One electron on the bare nuclei of C₃H₄O₂ (SMILES C=COC=O)

The 9 nuclei of C₃H₄O₂ are fixed by this idealized Z-matrix, in bohr and degrees:
C1
C2 C1 2.5
O3 C2 2.65 C1 121
C4 O3 2.6 C2 116 C1 180
O5 C4 2.3 O3 128 C2 0
H6 C1 2.05 C2 121 O3 180
H7 C1 2.05 C2 121 O3 0
H8 C2 2.05 C1 123 H6 0
H9 C4 2.1 O3 108 C2 180
One nonrelativistic electron in ℝ³ has H = −½Δ − Σ Zᵢ/rᵢ in atomic units. We enclose the deepest levels of this ion, C₃H₄O₂³⁷⁺.

Bounds are rounded outwards (lower ones down, upper ones up). Percentages come from the printed numbers.

Near a nucleus Z, the other 8 attract by Φ + U₁ + U₂ + …, where the multipole Uₗ has the angular mean square (Mₗrˡ)²/(2l+1), so M₁ is the field. Its 1s level should be near e = −Z²/2 − Φ. Distances are shown rounded, but all sums use them unrounded.
C1: Φ = 6/2.5 + 8/4.48 + 6/6.77 + 8/7.71 + 2×1/2.05 + 1/4.004 + 1/8.29 ≈ 7.454, so e ≈ −25.454. The fields, 0.96 from C2, 0.40 from O3, 0.24 from H6, 0.24 from H7 and 4 more, combine to M₁ = 1.40; M₂ = 0.497 and M₃ = 0.227.
C2: Φ = 6/2.5 + 8/2.65 + 6/4.45 + 8/5.21 + 2×1/3.97 + 1/2.05 + 1/6.22 ≈ 9.455, so e ≈ −27.455. The fields, 1.1 from O3, 0.96 from C1, 0.30 from C4, 0.29 from O5 and 4 more, combine to M₁ = 0.966; M₂ = 0.655 and M₃ = 0.292.
O3: Φ = 6/4.48 + 6/2.65 + 6/2.6 + 8/4.41 + 1/6.36 + 1/4.95 + 1/3.998 + 1/3.81 ≈ 8.598, so e ≈ −40.598. The fields, 0.89 from C4, 0.85 from C2, 0.41 from O5, 0.30 from C1 and 4 more, combine to M₁ = 1.33; M₂ = 0.531 and M₃ = 0.226.
C4: Φ = 6/6.77 + 6/4.45 + 8/2.6 + 8/2.3 + 1/8.42 + 1/7.52 + 1/4.71 + 1/2.1 ≈ 9.729, so e ≈ −27.729. The fields, 1.5 from O5, 1.2 from O3, 0.30 from C2, 0.23 from H9 and 4 more, combine to M₁ = 1.38; M₂ = 0.814 and M₃ = 0.414.
O5: Φ = 6/7.71 + 6/5.21 + 8/4.41 + 6/2.3 + 1/8.96 + 1/8.92 + 1/4.48 + 1/3.89 ≈ 7.059, so e ≈ −39.059. The fields, 1.1 from C4, 0.41 from O3, 0.22 from C2, 0.10 from C1 and 4 more, combine to M₁ = 1.82; M₂ = 0.572 and M₃ = 0.222.

Cutting space into disjoint balls and their exterior, with Neumann conditions, lowers every level. For a nucleus alone in a ball of radius d, the slopes of hydrogen's regular s and p solutions at Zd give floors, in units of Z²: O (d = 0.7) has its first two levels above −0.503×64 and −0.181×64; C (d = 0.9) has its first two levels above −0.504×36 and −0.183×36; H (d = 0.6) has no level under −2.557. In O3's ball the others attract by at most Σ Z/(distance − 0.7) ≈ 6/3.78 + 6/1.95 + 6/1.9 + 8/3.71 + 1/5.66 + 1/4.25 + 1/3.30 + 1/3.11, which rounds up to 11.1. The exterior's potential is harmonic, so it is lowest on some ball's surface. For each ball, here are that attraction, the floors under its first two levels, and the floor under the potential on its surface.
ball | others | first | second | surface
C1 | 10.4 | −28.6 | −17.0 | −17.1
C2 | 13.6 | −31.8 | −20.2 | −20.3
O3 | 11.1 | −43.3 | −22.7 | −22.6
C4 | 14.6 | −32.8 | −21.2 | −21.3
O5 | 9.0 | −41.2 | −20.6 | −20.5
H8 (the worst H) | 12.4 | −15.0 | – | −14.1
So at most 5 levels lie under ρ = −22.7, set by O3's second level, and the ground energy is at least −43.3, against −722 for the united atom.

With that count, Temple's lower bound lies about σ²/(−22.7 − e) under the energy of a trial function with variance σ². A plain 1s has σ² ≈ M₁²/Z² + 9M₂²/2Z⁴ + 45M₃²/Z⁶. The factor 1 + Σ Uₗ(1/(lZ²) + r/((l+1)Z)), over l ≤ L, cancels those multipoles and gains about 9M₁²/4Z⁴ + 15M₂²/2Z⁶ + 525M₃²/8Z⁸.
C1: σ² ≈ 1.40²/36 + 0.497²/288 + 0.227²/1037 ≈ 0.055, and with every remainder bounded it is at most 0.057, costing 0.057/2.75 = 0.021. Polarizing gains 0.0034 + 4.0×10⁻⁵ + 2.0×10⁻⁶, and leaves σ² ≤ 0.0015, 0.00021, 0.00014 for L = 1, 2, 3.
C2: σ² ≈ 0.966²/36 + 0.655²/288 + 0.292²/1037 ≈ 0.027, and with every remainder bounded it is at most 0.028, costing 0.028/4.76 = 0.0059. Polarizing gains 0.0016 + 6.9×10⁻⁵ + 3.3×10⁻⁶, and leaves σ² ≤ 0.0018, 0.00016, 4.7×10⁻⁵ for L = 1, 2, 3.
O3: σ² ≈ 1.33²/64 + 0.531²/910 + 0.226²/5825 ≈ 0.028, and with every remainder bounded it is at most 0.028, costing 0.028/17.9 = 0.0016. Polarizing gains 0.00097 + 8.1×10⁻⁶ + 2.0×10⁻⁷, and leaves σ² ≤ 0.00033, 1.9×10⁻⁵, 7.5×10⁻⁶ for L = 1, 2, 3.
C4: σ² ≈ 1.38²/36 + 0.814²/288 + 0.414²/1037 ≈ 0.055, and with every remainder bounded it is at most 0.056, costing 0.056/5.03 = 0.011. Polarizing gains 0.0033 + 0.00011 + 6.7×10⁻⁶, and leaves σ² ≤ 0.0028, 0.00040, 0.00015 for L = 1, 2, 3.
O5: σ² ≈ 1.82²/64 + 0.572²/910 + 0.222²/5825 ≈ 0.052, and with every remainder bounded it is at most 0.053, costing 0.053/16.4 = 0.0032. Polarizing gains 0.0018 + 9.4×10⁻⁶ + 1.9×10⁻⁷, and leaves σ² ≤ 0.00052, 4.0×10⁻⁵, 2.8×10⁻⁵ for L = 1, 2, 3.

Lehmann's method treats the 5 functions together: if (H−λ)(H−ρ) is negative on the span of m of them, m levels lie between λ and ρ. Terms between sites are bounded by Cauchy–Schwarz. This and Ritz's upper bounds take 0.5 s of interval arithmetic. The table has each level's enclosure without polarization, its widths before rounding as L grows, and the best enclosure.
level | near | L=0 | widths at L=1, 2, 3 | best | width/Φ
1 | O3 | [−40.5992, −40.5976] | 2×10⁻⁵, 1×10⁻⁶, 4×10⁻⁷ | [−40.5985885, −40.5985880] | 6×10⁻⁶%
2 | O5 | [−39.0620, −39.0587] | 3×10⁻⁵, 2×10⁻⁶, 1×10⁻⁶ | [−39.060547, −39.060545] | 3×10⁻⁵%
3 | C4 | [−27.741, −27.729] | 0.0005, 8×10⁻⁵, 3×10⁻⁵ | [−27.73250, −27.73246] | 0.0004%
4 | C2 | [−27.4612, −27.4552] | 0.0004, 3×10⁻⁵, 1×10⁻⁵ | [−27.456960, −27.456949] | 0.0001%
5 | C1 | [−25.475, −25.454] | 0.0005, 7×10⁻⁵, 5×10⁻⁵ | [−25.45796, −25.45790] | 0.0008%

The O levels spread over at least 1.53, from O3 up to O5. The C levels spread over at least 2.27, from C4 up to C1. To more digits C1's e is in [−25.4544101, −25.4544100], so level 5 lies between 0.00348 and 0.00355 below it. The balls' −43.3 was 6.7% too low.